Weighted clusters for the spin-1/2 XXZ model on a modulated simple cubic lattice, J = (0.2, 0.5, 1, 1), Δ = −0.25

Spins 1/2 sit on an infinite simple cubic lattice with a periodic pattern of couplings. Its 3D cell has four sites (A1, A2, B1, B2), and B1(0,−1,0) is B1 shifted by (0,−1,0) cells. Each cell's twelve bonds form four symmetry classes:
class 1, J₁ = 0.2: A1–B1(0,−1,0), A1–B1(1,−1,0), A2–B2, A2–B2(1,0,0) (making chains)
class 2, J₂ = 0.5: B1–B2, B1–B2(0,0,−1) (making chains)
class 3, J₃ = 1: A1–B1, A1–B1(1,0,0), A2–B2(0,−1,0), A2–B2(1,−1,0) (making chains)
class 4, J₄ = 1: A1–A2, A1–A2(0,0,−1) (making chains)
H = Σ J (SˣᵢSˣⱼ + SʸᵢSʸⱼ + Δ SᶻᵢSᶻⱼ) counts each bond once, with Δ = −0.25 and ħ = 1. Bound the ground-state energy per site, e.

Bounds are rounded outwards (lower ones down, upper ones up). Unless stated otherwise, gaps and percentages come from the printed numbers.

Let t₁, t₂, t₃, t₄ be the means of ⟨SˣSˣ + SʸSʸ⟩ over each class and z₁, z₂, z₃, z₄ those of ⟨SᶻSᶻ⟩ over each class. Then e = 0.2 t₁ + 0.25 t₂ + t₃ + 0.5 t₄ − 0.05 z₁ − 0.0625 z₂ − 0.25 z₃ − 0.125 z₄. One bond splits by its total Sᶻ, with levels −0.0875, 0.1125, −0.0125 in class 1; −0.21875, 0.28125, −0.03125 in class 2; −0.4375, 0.5625, −0.0625 in classes 3 and 4. Term by term, e ≥ −0.0875 − (1/2) × 0.21875 − (3/2) × 0.4375 > −0.8532.

Any state bounds e from above. These repeat a unit along the given cell vectors, perhaps with commuting or disjoint gates on top, so that interval arithmetic can evaluate them on the infinite lattice.
optimized unit | repeated by | e ≤
four unentangled spins | (1,0,0) (0,1,0) (0,0,1) | −0.4875 + 10⁻⁶
four spins with 12 commuting gates exp(−iθSᶻSᶻ), one a bond, in local axes | (1,0,0) (0,1,0) (0,0,1) | −0.5062
one 16-site cluster | (2,−1,0) (0,1,1) (0,1,−1) | −0.5013
one 16-site cluster joined by two 4-site, two 3-site and one 2-site gate | (1,1,0) (1,−1,1) (1,−1,−1) | −0.5061

For Anderson's cluster bound, spread one cell's total couplings, 0.8 for t₁, 1 for t₂, 4 for t₃, 2 for t₄, −0.2 for z₁, −0.25 for z₂, −1 for z₃ and −0.5 for z₄, over the matching terms in a cluster, to make an operator W. Averaged over its symmetry copies, ⟨W⟩ = 4e in the ground state, so e ≥ λ/4 for its lowest eigenvalue λ. The weights can be tuned, and other terms added with weights that cancel over equivalent places, since neither changes that average. These are six of 50 clusters tried with tuned weights, each the best trade-off of bound and simplicity in its size range, except V, picked as a weaker contrast:
I, a square with two of its 16 neighbours: A1, A2, B2, B1, A1(0,1,0), B1(1,0,0)
II, a class-3 bond with six of its ten neighbours: A1, B1, A1(0,1,0), B1(1,0,0), A2, A2(0,0,−1), B2, B2(0,0,−1)
III, a class-3 bond with eight of its ten neighbours: A1, B1, A1(0,1,0), B1(1,0,0), A2, A2(0,0,−1), B2, B2(0,0,−1), A1(−1,0,0), B1(1,−1,0)
IV, a class-3 bond with eight of its ten neighbours and two further sites: A1, B1, A1(−1,0,0), B1(0,−1,0), A1(0,1,0), B1(1,0,0), A2, A2(0,0,−1), B2, B2(0,0,−1), B2(0,−1,0), B2(0,−1,−1)
V, A1 with its six neighbours and five further sites: A1, B1(0,−1,0), B1(1,−1,0), A1(0,−1,0), A2, A2(0,0,−1), B1, B1(1,0,0), B2(0,−1,0), B2(1,−1,0), B2(0,−1,−1), B2(1,−1,−1)
VI, a class-3 bond with its ten neighbours and two further sites: A1, B1, A1(−1,0,0), B1(0,−1,0), A1(0,1,0), B1(1,0,0), A2, A2(0,0,−1), B2, B2(0,0,−1), A1(−1,1,0), B1(1,−1,0), B2(0,−1,0), B2(0,−1,−1)

The table has certified lower bounds on e, with the number of free weights in brackets. The gap is from a row's best bound to the best trial state's energy, relative to that energy's magnitude, 0.5062.
cluster | sites | bonds by class | equal weights | tuned weights | added pair terms | added four-site terms | gap | seconds
I | 6 | 3+1+2+1 | −0.5789 | −0.5749 (6) | −0.5725 (10) | −0.5725 (33) | 13% | 0.3
II | 8 | 4+2+2+2 | −0.5563 | −0.5533 (6) | −0.5523 (10) | −0.5522 (48) | 9.1% | 1
III | 10 | 5+2+3+2 | −0.5484 | −0.5393 (10) | −0.5371 (18) | not run | 6.1% | 1
IV | 12 | 6+4+5+2 | −0.5498 | −0.5351 (16) | −0.5314 (32) | not run | 5.0% | 4
V | 12 | 2+4+8+2 | −0.5399 | −0.5374 (4) | −0.5340 (12) | not run | 5.5% | 1
VI | 14 | 8+4+5+2 | −0.5467 | −0.5318 (20) | −0.5267 (62) | not run | 4.0% | 35
On VI, tuned weights close 37% of the gap from −0.5467 and added pair terms 13%.

Number the sites of V from 1 to 12. Each row's terms share its weight evenly.
for | terms | equal weight | mean in a ground state of that W | tuned weight
t₁ | 1–2, 1–3 | 0.8 | −0.253 | 0.8
t₂ | 2–9, 2–11, 3–10, 3–12 | 1 | −0.277 | 1
t₃ | 1–7, 1–8 | 1 | −0.282 | 0.9
t₃ | 2–4, 3–4 | 1 | −0.314 | 0.7
t₃ | 5–9, 5–10, 6–11, 6–12 | 2 | −0.305 | 2.4
t₄ | 1–5, 1–6 | 2 | −0.285 | 2
z₁ | 1–2, 1–3 | −0.2 | −0.019 | −0.2
z₂ | 2–9, 2–11, 3–10, 3–12 | −0.25 | −0.038 | −0.25
z₃ | 1–7, 1–8 | −0.25 | −0.036 | 0.5
z₃ | 2–4, 3–4 | −0.25 | −0.071 | −0.3
z₃ | 5–9, 5–10, 6–11, 6–12 | −0.5 | −0.060 | −1.2
z₄ | 1–5, 1–6 | −0.5 | −0.047 | −0.5
Equal weights let t₃ be −0.314 on 2–4 but −0.282 on the equivalent 1–7. Tuning gives these two terms the weights 0.35 and 0.45, and both means become −0.298 in a mixture of the tuned W's lowest states. For total Sᶻ = 0, 1, 2, 3, 4, W's lowest levels are −2.1493, −2.1182, −2.0209, −1.8480, −1.5886, and no other sector goes below the least of them. With these rounded weights, interval Cholesky factorization proves W ≥ −2.1494, so e ≥ −0.5374.

That optimum still tells apart operators that the lattice makes equivalent. Added terms equalize the sets (a), (b) and (c) in turn, each the best of up to four tried, using five of the eight further free weights.
set | added terms | mean just before its turn | weight
(a) | SˣSˣ + SʸSʸ on 1–9, 1–10, 1–11, 1–12 | 0.247 | −0.8
(a) | SˣSˣ + SʸSʸ on 5–7, 5–8, 6–7, 6–8 | 0.263 | 0.8
(b) | SˣSˣ + SʸSʸ on 2–3 | 0.259 | −1.2
(b) | SˣSˣ + SʸSʸ on 7–8 | 0.293 | 0.8
(b) | SˣSˣ + SʸSʸ on 9–10, 11–12 | 0.273 | 0.4
(c) | Sᶻ₂Sᶻ₃ | −0.026 | −1
(c) | Sᶻ₇Sᶻ₈ | −0.019 | 0.5
(c) | Sᶻ₉Sᶻ₁₀, Sᶻ₁₁Sᶻ₁₂ | −0.023 | 0.5
The twelve earlier weights are now 0.8, 1, 3.7, 0, 0.3, 2, −0.2, −0.25, −1.8, 0.4, 0.4, −0.5. With this rounding, W ≥ −2.1375, so e ≥ −0.5344, a gain of 0.003. With unrounded weights, the three steps bring 41%, 37% and 22% of the gain. The table's −0.5340 comes from a separate certificate, with all twelve free weights tuned to seven decimals.

The best lower bound is the table's entry for VI with added pair terms, whose certificate isn't printed. So −0.5267 ≤ e ≤ −0.5062, which is 0.0187 to 0.0392 below the unentangled state's −0.4875. Quantum Monte Carlo on 1536 sites at temperature 1/40 gives an uncertified −0.5097 ± 0.0002, 83% of the way from the lower bound to the upper.
uncertified mean | optimum of cluster VI | best trial state | difference × coefficient in e
t₁ | −0.2507 | −0.2432 | 0.0015
t₂ | −0.2720 | −0.2564 | 0.0039
t₃ | −0.2873 | −0.2730 | 0.0143
t₄ | −0.2761 | −0.2653 | 0.0054
z₁ | −0.0116 | −0.0048 | −0.0003
z₂ | −0.0286 | −0.0155 | −0.0008
z₃ | −0.0423 | −0.0309 | −0.0029
z₄ | −0.0319 | −0.0261 | −0.0007
The last column adds up to 0.0204, which differs from cluster VI's gap of 0.0205 owing to rounding.

Retuning cluster IV, without added terms, at other values of Δ gives these bounds, beside some of its uncertified means:
Δ | e ≥ | z₁ | z₂ | z₃ | z₄
−0.85 | −0.4948 | −0.02 | −0.02 | −0.03 | −0.03
−0.65 | −0.5064 | −0.02 | −0.02 | −0.04 | −0.03
−0.45 | −0.5198 | −0.02 | −0.03 | −0.04 | −0.04
−0.05 | −0.5520 | −0.02 | −0.03 | −0.06 | −0.05
0.15 | −0.5706 | −0.02 | −0.03 | −0.06 | −0.05
0.55 | −0.6139 | −0.02 | −0.04 | −0.08 | −0.06
Used as a trial state at another Δ, the original ground state has energy e + (0.2 z₁ + 0.25 z₂ + z₃ + 0.5 z₄)(Δ + 0.25), which can't be below that row's bound. Since e ≤ −0.5062, Δ = 0.55 gives 0.2 z₁ + 0.25 z₂ + z₃ + 0.5 z₄ ≥ (−0.6139 + 0.5062)/0.8 ≥ −0.135 and Δ = −0.85 gives 0.2 z₁ + 0.25 z₂ + z₃ + 0.5 z₄ ≤ (−0.4948 + 0.5062)/(−0.6) ≤ −0.019.